The scattering length of the potential r e^(−r) in the s wave, bounded by its Born series

In the continuum in three dimensions, H = −∇² + g v(r) (ħ = 1, mass ½), with v(r) = r e^(−r). At zero energy and ℓ = 0 the radial function R approaches 1 − a/r. How tightly do N Born terms confine a at g = −0.54 and g = 1, and what changes with v multiplied by e^(−r)?

Bounds are rounded outwards (lower ones down, upper ones up), as is the limit on the eigenvalues x, but coefficients in formulas go to the nearest. Percentages, except shares of μ, come from the printed numbers.

Expand r R = Σ(−g)ⁿfₙ from the free solution f₀ = r. Later orders are bounded and solve −fₙ₊₁″ = v fₙ with fₙ₊₁(0) = 0. Then a = m₀g − m₁g² + m₂g³ − …, with mₙ = fₙ₊₁(∞).

v f₀ = r²e^(−r)
f₁ = 6 − (6 + 4r + r²)e^(−r)
m₀ = 6
v f₁ = 6r e^(−r) − (6r + 4r² + r³)e^(−2r)
f₂ = 33/4 − (12 + 6r)e^(−r) + (15/4 + 37r/8 + 7r²/4 + r³/4)e^(−2r)
m₁ = 33/4 = 8.25
v f₂ = 33r e^(−r)/4 − (12r + 6r²)e^(−2r) + (15r/4 + 37r²/8 + 7r³/4 + r⁴/4)e^(−3r)
f₃ = 5873/486 − (33/2 + 33r/4)e^(−r) + (21/4 + 6r + 3r²/2)e^(−2r) − (811/972 + 515r/324 + 73r²/72 + 29r³/108 + r⁴/36)e^(−3r)
m₂ = 5873/486 ≈ 12.08436
v f₃ = 5873r e^(−r)/486 − (33r/2 + 33r²/4)e^(−2r) + (21r/4 + 6r² + 3r³/2)e^(−3r) − (811r/972 + 515r²/324 + 73r³/72 + 29r⁴/108 + r⁵/36)e^(−4r)
f₄ = 1972439/110592 − (5873/243 + 5873r/486)e^(−r) + (231/32 + 33r/4 + 33r²/16)e^(−2r) − (53/54 + 65r/36 + r² + r³/6)e^(−3r) + (95729/995328 + 125423r/497664 + 4949r²/20736 + 715r³/6912 + 73r⁴/3456 + r⁵/576)e^(−4r)
m₃ = 1972439/110592 ≈ 17.83528
m₄ ≈ 26.35177, m₅ ≈ 38.94143

These are moments of a positive measure μ on the eigenvalues x of the Birman–Schwinger kernel K = √v (−∇²)⁻¹ √v, and a = ∫ g dμ/(1 + gx). Here Tr K = 2 and Tr K² = 9/4 = 2.25, which exceeds each x², so 0 < x < 1/0.66. For g > −0.66, Jensen's inequality for dμ shows that 6g/(1 + 11g/8) is below a for repulsion and above it for attraction. For x dμ it gives a ≤ 6g − (33g²/4)/(1 + 11746g/8019). For (1 − 0.66x)dμ, whose mean is (m₁ − 0.66m₂)/(m₀ − 0.66m₁) = 4444/8991, it gives a ≥ (332667g/403864)/(1 + 4444g/8991) + 5.17629g/(1 + 50g/33). With m₀m₂ − m₁² = 5759/1296, m₀m₃ − m₁m₂ = 1213583/165888 and m₁m₃ − m₂² ≈ 1.1092, the two-point Gauss rule sharpens the first formula to (6g + 599997g²/368576)/(1 + 1.64631g + 0.249620g²). Decimals are shown rounded, while these formulas, the Born sums and the bounds use unrounded ones. The tables use such rules for N moments, fixing nodes at the ends of the range as needed (Radau, Lobatto), and gaps are relative to a as found by direct integration.

At g = −0.54 the sector has no bound state, since 0.54 < 0.66:
N | Born sum | lower | upper | gap
1 | −3.240 | −17.9 | −3.2 | 98%
2 | −5.646 | −16.5 | −12.5 | 27%
3 | −7.549 | −15.99 | −14.74 | 8.3%
4 | −9.065 | −15.54 | −15.0468 | 3.3%
5 | −10.28 | −15.089 | −15.05496 | 0.23%
6 | −11.24 | −15.0566 | −15.0552701 | 0.0088%
Direct integration (uncertified) gives −15.0552746, so the four-term sum misses by 40% and the Gauss rule by 0.056%.

At g = 1 the series diverges, its radius being below m₀/m₁ ≈ 0.7273:
N | Born sum | lower | upper | gap
1 | 6.000 | 2.38 | 6.00 | 137%
2 | −2.250 | 2.52 | 2.720 | 7.6%
3 | 9.834 | 2.609 | 2.653 | 1.7%
4 | −8.001 | 2.63399 | 2.6428 | 0.33%
5 | 18.35 | 2.63427 | 2.634666 | 0.015%
6 | −20.59 | 2.63462611 | 2.634649 | 0.00087%
Direct integration (uncertified) gives 2.63462699, so the upper bound has 93% of the slack at N = 4.

With v multiplied by e^(−r):
v f₀ = r²e^(−2r)
f₁ = 3/8 − (3/8 + r/2 + r²/4)e^(−2r)
m₀ = 3/8 = 0.375
v f₁ = 3r e^(−2r)/8 − (3r/8 + r²/2 + r³/4)e^(−4r)
f₂ = 33/512 − (3/32 + 3r/32)e^(−2r) + (15/512 + 37r/512 + 7r²/128 + r³/64)e^(−4r)
m₁ = 33/512 ≈ 0.06445313
v f₂ = 33r e^(−2r)/512 − (3r/32 + 3r²/32)e^(−4r) + (15r/512 + 37r²/512 + 7r³/128 + r⁴/64)e^(−6r)
f₃ = 5873/497664 − (33/2048 + 33r/2048)e^(−2r) + (21/4096 + 3r/256 + 3r²/512)e^(−4r) − (811/995328 + 515r/165888 + 73r²/18432 + 29r³/13824 + r⁴/2304)e^(−6r)
m₂ = 5873/497664 ≈ 0.01180113
m₃ = 1972439/905969664
Now Tr K = 1/4 = 0.25, so 0 < x < 1/4. For g > −4, (54675g/191872)/(1 + 1073g/7290) + (17277g/191872)/(1 + g/4) ≤ a ≤ 3g/8 − (33g²/512)/(1 + 5873g/32076). At g = −0.54 that is −0.223376 ≤ a ≤ −0.2233566, around the integrated −0.2233584187, a gap of 0.0087% instead of 8.3%. The Gauss rule (3g/8 + 0.0127178g²)/(1 + 0.205789g + 0.00390032g²) gives a ≤ −0.2233584134. Numerically, the largest x is 1/5.413 instead of 1/0.6767, and its share of μ 92% again.